Casimir bounds for a Heisenberg magnet on an infinite decorated chain of three sites per cell

Site i has spin sᵢ and spin vector Sᵢ (ħ = 1). H is the sum of h over all shifts of the site numbers by multiples of 3. Enclose the ground-state energy per cell, e₀, for
  (a) h = 5S₁·S₂ + 3S₂·S₃ + 3S₂·S₆ + 2S₃·S₄ + 3S₃·S₆, with all spins 1/2
  (b) h = S₁·S₂ + S₂·S₃ + S₂·S₆ + S₃·S₄ + S₃·S₆, with all spins 1/2
  (c) h = 3S₁·S₂ + 2S₂·S₃ + 2S₂·S₆ + S₃·S₄ + S₃·S₆, with all spins 1/2

(a) Giving each term its own lowest eigenvalue, e₀ ≥ −12. Larger blocks can do better, and the addition of angular momenta solves some of them. Translates of a term count as the same term.

If the spins of two groups of sites add up to p ≥ q, the scalar product of their spin vectors is at least −q(p + 1). Allowing stars (a site with some of its neighbours), write h as the sum of the left sides in
  3S₁·S₂ ≥ −3·(1/2)·(3/2) = −9/4
  (1/2)S₄·(S₃ + S₅) ≥ −(1/2)·(1/2)·2 = −1/2
  (3/2)S₂·(S₁ + S₃ + S₆) ≥ −(3/2)·(1/2)·(5/2) = −15/8
  (3/2)S₆·(S₂ + S₃ + S₅ + S₇ + S₉) ≥ −(3/2)·(1/2)·(7/2) = −21/8
The shared terms add up: 3 + 1/2 + 3/2 = 5 for S₁·S₂; 1/2 + 3/2 = 2 for S₃·S₄; 3/2 + 3/2 = 3 for S₂·S₃, S₂·S₆; (3/2)·2 = 3 for S₃·S₆. So e₀ ≥ −29/4 = −7.25.

Over all pairs of a group with total spin S, Σ Sᵢ·Sⱼ = [S(S+1) − Σ sᵢ(sᵢ+1)]/2. Allowing fully connected groups, write h as the sum of the left sides in
  3S₁·S₂ ≥ −9/4
  2S₄·(S₃ + S₅) ≥ −2·(1/2)·2 = −2
  3[S₂·S₃ + S₂·S₆ + S₃·S₆] ≥ 3(3/4 − 3·(3/4))/2 = −9/4
Here 3 + 2 = 5 for S₁·S₂. So e₀ ≥ −13/2 = −6.5. Allowing bipartite blocks (two groups with every bond between them) gains nothing.

For an upper bound, take the state, repeated every six sites, with
  S₃ + S₅ (spin 1) and S₄ + S₆ (spin 1) coupled to spin 0, with scalar product −2
  the singlet S₁·S₂ = −3/4
In a group of sites at its largest spin p, Sᵢ acts as sᵢ/p times the group's spin, and an inner bond gives sᵢsⱼ. A bond between separate factors of the state gives ⟨Sᵢᶻ⟩⟨Sⱼᶻ⟩. Two cells give e₀ ≤ [5·(−3/4) + 2·(−1/2) + 3·(−1/2) + 5·(−1/2) + 3·(−1/2)]/2 = −41/8 = −5.125.

Hence −6.5 ≤ e₀ ≤ −5.125, a gap of 27% of the trial energy's depth below the spectrum's mean (at 0). A ring of 12 sites gives −5.577 (uncertified).

(b) Term by term, e₀ ≥ −15/4.

Allowing stars, write h as the sum of the left sides in
  (1/2)S₄·(S₃ + S₅) ≥ −1/2
  (1/2)S₂·(S₁ + S₃ + S₆) ≥ −(1/2)·(1/2)·(5/2) = −5/8
  (1/2)S₆·(S₂ + S₃ + S₅ + S₇ + S₉) ≥ −(1/2)·(1/2)·(7/2) = −7/8
Here 1/2 + 1/2 = 1 for S₃·S₄, S₁·S₂, S₂·S₃, S₂·S₆; (1/2)·2 = 1 for S₃·S₆. So e₀ ≥ −2.

Allowing fully connected groups, write h as the sum of the left sides in
  S₄·(S₃ + S₅) ≥ −(1/2)·2 = −1
  S₂·S₃ + S₂·S₆ + S₃·S₆ ≥ (3/4 − 3·(3/4))/2 = −3/4
So e₀ ≥ −7/4 = −1.75. Allowing bipartite blocks gains nothing.

For an upper bound, take the state, repeated every six sites, with
  S₃ + S₅ (spin 1) and S₄ + S₆ (spin 1) coupled to spin 0, with scalar product −2
  the singlet S₁·S₂ = −3/4
Two cells give e₀ ≤ [−3/4 − 1/2 − 1/2 − 1/2 − 1/2]/2 = −11/8 = −1.375.

Hence −1.75 ≤ e₀ ≤ −1.375, a gap of 27% of the trial energy's depth below the spectrum's mean (at 0). A ring of 12 sites gives −1.489.

(c) Term by term, e₀ ≥ −27/4.

Allowing stars, write h as the sum of the left sides in
  S₁·S₂ ≥ −(1/2)·(3/2) = −3/4
  (1/2)S₄·(S₃ + S₅) ≥ −1/2
  (3/2)S₂·(S₁ + S₃ + S₆) ≥ −(3/2)·(1/2)·(5/2) = −15/8
  (1/2)S₆·(S₂ + S₃ + S₅ + S₇ + S₉) ≥ −7/8
Here 1 + 1/2 + 3/2 = 3 for S₁·S₂; 1/2 + 1/2 = 1 for S₃·S₄; 3/2 + 1/2 = 2 for S₂·S₃, S₂·S₆; (1/2)·2 = 1 for S₃·S₆. So e₀ ≥ −4.

Allowing fully connected groups, write h as the sum of the left sides in
  S₁·S₂ ≥ −3/4
  S₄·(S₃ + S₅) ≥ −1
  S₂·(S₁ + S₃ + S₆) ≥ −(1/2)·(5/2) = −5/4
  S₂·S₃ + S₂·S₆ + S₃·S₆ ≥ −3/4
Here 1 + 1 + 1 = 3 for S₁·S₂; 1 + 1 = 2 for S₂·S₃, S₂·S₆. So e₀ ≥ −15/4 = −3.75. Allowing bipartite blocks gains nothing.

For an upper bound, take the state, repeated every six sites, with
  S₇ + S₉ (spin 1) and S₆ + S₈ (spin 1) coupled to spin 0, with scalar product −2
  the singlet S₄·S₅ = −3/4
Two cells give e₀ ≤ [3·(−1/2) + 2·(−1/2) + 3·(−3/4) − 1/2 − 1/2]/2 = −23/8 = −2.875.

Hence −3.75 ≤ e₀ ≤ −2.875, a gap of 30% of the trial energy's depth below the spectrum's mean (at 0). A ring of 12 sites gives −3.040.